Bound states of a waveguide link with two leads

· A B · · C · ·
· D E · · F G H
· · I J K L M ·
· N O · P · Q ·
· R · · S · · ·
← T U · · · · ·
· · ↓ · · · · ·

A to U are unit squares. Each arrow continues its row or column to infinity. With hard walls, bound the eigenvalues λₙ of −∇² below the continuum.

Bounds are rounded outwards (lower ones down, upper ones up). Gaps and binding energies come from the printed numbers.

The leads are 1 wide, so the continuum's edge is π² = 9.869604. Hersch's method gives each shared border its own number p, and adds p∫ψ² over that border to the energy on one side and −p∫ψ² on the other, which changes nothing in total. Each piece then separates into intervals with these Robin coefficients at their ends (∞ at walls), and λ₁ is at least the lowest piece's level. The table gives each interval's two coefficients and its ground state, with rounded constants and coordinates measured within the piece, and adds up the exact levels, each rounded down.

piece | x ends: ground state | y ends: ground state | level ≥
A | (∞, 0.1): sin(1.63x) | (−0.6, ∞): sin(1.05(1−y)) | 2.66 + 1.10 = 3.76
B | (−0.1, ∞): sin(1.50(1−x)) | (−0.4, ∞): sin(1.26(1−y)) | 2.26 + 1.59 = 3.85
C | (∞, ∞): sin(πx) | (−2.5, ∞): sinh(2.46(1−y)) | 9.86 − 6.08 = 3.78
D | (∞, −0.9): sin(0.542x) | (∞, 0.6): sin(1.88y) | 0.29 + 3.53 = 3.82
E | (0.9, ∞): sin(1.99(1−x)) | (−0.4, 0.4): exp(−0.4y) | 3.97 − 0.16 = 3.81
F | (∞, 0.4): sin(1.79x) | (−0.4, 2.5): sin(0.797(1−y) + 0.31) | 3.20 + 0.63 = 3.83
G | (−0.4, 2.5): sin(0.797(1−x) + 0.31) | (0.4, ∞): sin(1.79(1−y)) | 0.63 + 3.20 = 3.83
H | (−2.5, ∞): sinh(2.46(1−x)) | (∞, ∞): sin(πy) | −6.08 + 9.86 = 3.78
I | (∞, 0): sin(πx/2) | (1.3, 0.4): cos(1.17y − 0.84) | 2.46 + 1.36 = 3.82
J | (0, −2.4): cosh(2.44x) | (∞, ∞): sin(πy) | −5.94 + 9.86 = 3.92
K | (2.4, −1.4): sinh(1.35x + 0.64) | (2.4, ∞): sin(2.36(1−y)) | −1.82 + 5.58 = 3.76
L | (1.4, −0.3): sin(0.702x + 0.46) | (∞, 0.4): sin(1.79y) | 0.49 + 3.20 = 3.69
M | (0.3, ∞): sin(1.74(1−x)) | (2.5, −0.4): sin(0.797y + 0.31) | 3.03 + 0.63 = 3.66
N | (∞, −1.5): sinh(1.29x) | (2.4, ∞): sin(2.36(1−y)) | −1.66 + 5.58 = 3.92
O | (1.5, ∞): sin(2.17(1−x)) | (∞, −1.3): sinh(0.978y) | 4.72 − 0.96 = 3.76
P | (∞, ∞): sin(πx) | (2.5, −2.4): sinh(2.40y + 1.9) | 9.86 − 5.76 = 4.10
Q | (∞, ∞): sin(πx) | (∞, −2.5): sinh(2.46y) | 9.86 − 6.08 = 3.78
R | (∞, ∞): sin(πx) | (0.7, −2.4): cosh(2.42y + 0.30) | 9.86 − 5.87 = 3.99
S | (∞, ∞): sin(πx) | (∞, −2.5): sinh(2.46y) | 9.86 − 6.08 = 3.78
T | (2.47, 1.5): cos(1.69x − 0.97) | (∞, −0.7): sin(0.921y) | 2.87 + 0.84 = 3.71
U | (−1.5, ∞): sinh(1.29(1−x)) | (2.47, ∞): sin(2.38(1−y)) | −1.66 + 5.64 = 3.98

The leads at T and U, with p = −2.47, have π² − 2.47² ≥ 3.76. So λ₁ ≥ 3.66.

Cutting off a lead 1.5 widths down with a Robin wall of coefficient κ leaves a tail that costs at least its threshold minus κ². So λₙ is at least the smaller of that and the cut region's n-th level, which finite elements bound by Lehmann–Goerisch. The same functions, with tails that decay at the rate κ, give upper bounds. Binding is the edge minus the upper bound.

n | κ | lower | upper | binding/edge | gap/binding
1 | 2.396 | 4.12666 | 4.12677 | 58.2% | 0.0019%
2 | 2.28 | 4.66841 | 4.66844 | 52.7% | 0.00058%
3 | 1.565 | 7.41927 | 7.41946 | 24.8% | 0.0078%
4 | 1.492 | 7.64058 | 7.64080 | 22.6% | 0.0099%
5 | 1.385 | 7.94819 | 7.94846 | 19.5% | 0.014%
6 | 0.7291 | 9.33757 | 9.33777 | 5.39% | 0.038%
7 | 0.6921 | 9.39025 | 9.39042 | 4.86% | 0.035%

Neumann cuts at the arrows' tails leave level 8 at or above 9.872, so exactly seven levels lie below the edge. The maps give the trial probabilities in percent (uncertified), with the sign of ψ, or ± where both signs matter.

n = 1, with under 1% in the leads (rounding makes the sum 101%):
<1 <1  ·  ·  1  ·  ·
<1 <1  ·  · 24 24  1
 · <1 <1  1 25 24  ·
<1 <1  · <1  ·  1  ·
<1  ·  · <1  ·  ·  ·
<1 <1  ·  ·  ·  ·  ·

n = 2, with under 1% in the leads:
+21 +22   ·   ·  <1   ·   ·
+24 +31   ·   ·  <1  <1  <1
  ·  +2  <1  <1  <1  <1   ·
 <1  <1   ·  <1   ·  <1   ·
 <1   ·   ·  <1   ·   ·   ·
 <1  <1   ·   ·   ·   ·   ·

n = 3, with 1% in the leads:
 −2  −1   ·   ·  <1   ·   ·
 −1  +3   ·   ·  <1  −1  <1
  · +32 +11  +9  +2  <1   ·
 +7 +15   ·  +2   ·  <1   ·
 +4   ·   ·  <1   ·   ·   ·
 +7  +2   ·   ·   ·   ·   ·

n = 4, with 10% in the leads:
 <1  <1   ·   ·  <1   ·   ·
 <1  −1   ·   ·  <1  +1  <1
  ·  −4  −3  −6  −1  <1   ·
 <1  −1   ·  −2   ·  <1   ·
+11   ·   ·  <1   ·   ·   ·
+44 +16   ·   ·   ·   ·   ·

n = 5, with 1% in the leads:
 +1  <1   ·   ·  <1   ·   ·
 <1  −1   ·   ·  ±1  −5  −1
  · −11  ±3 +38 +10  −2   ·
 −3  −7   · +11   ·  <1   ·
 <1   ·   ·  +1   ·   ·   ·
 +3  +1   ·   ·   ·   ·   ·

n = 6, with 3% in the leads:
 +4  +2   ·   ·  <1   ·   ·
 ±1  −7   ·   ·  <1  −1  <1
  · −12  −4  <1  +1  <1   ·
+35 +15   ·  <1   ·  <1   ·
+10   ·   ·  <1   ·   ·   ·
 −1  −4   ·   ·   ·   ·   ·

n = 7, with under 1% in the leads:
 <1  <1   ·   ·  +9   ·   ·
 <1  <1   ·   · +36  ±5  <1
  ·  <1  <1  <1  ±5 −36   ·
 <1  <1   ·  <1   ·  −9   ·
 <1   ·   ·  <1   ·   ·   ·
 <1  <1   ·   ·   ·   ·   ·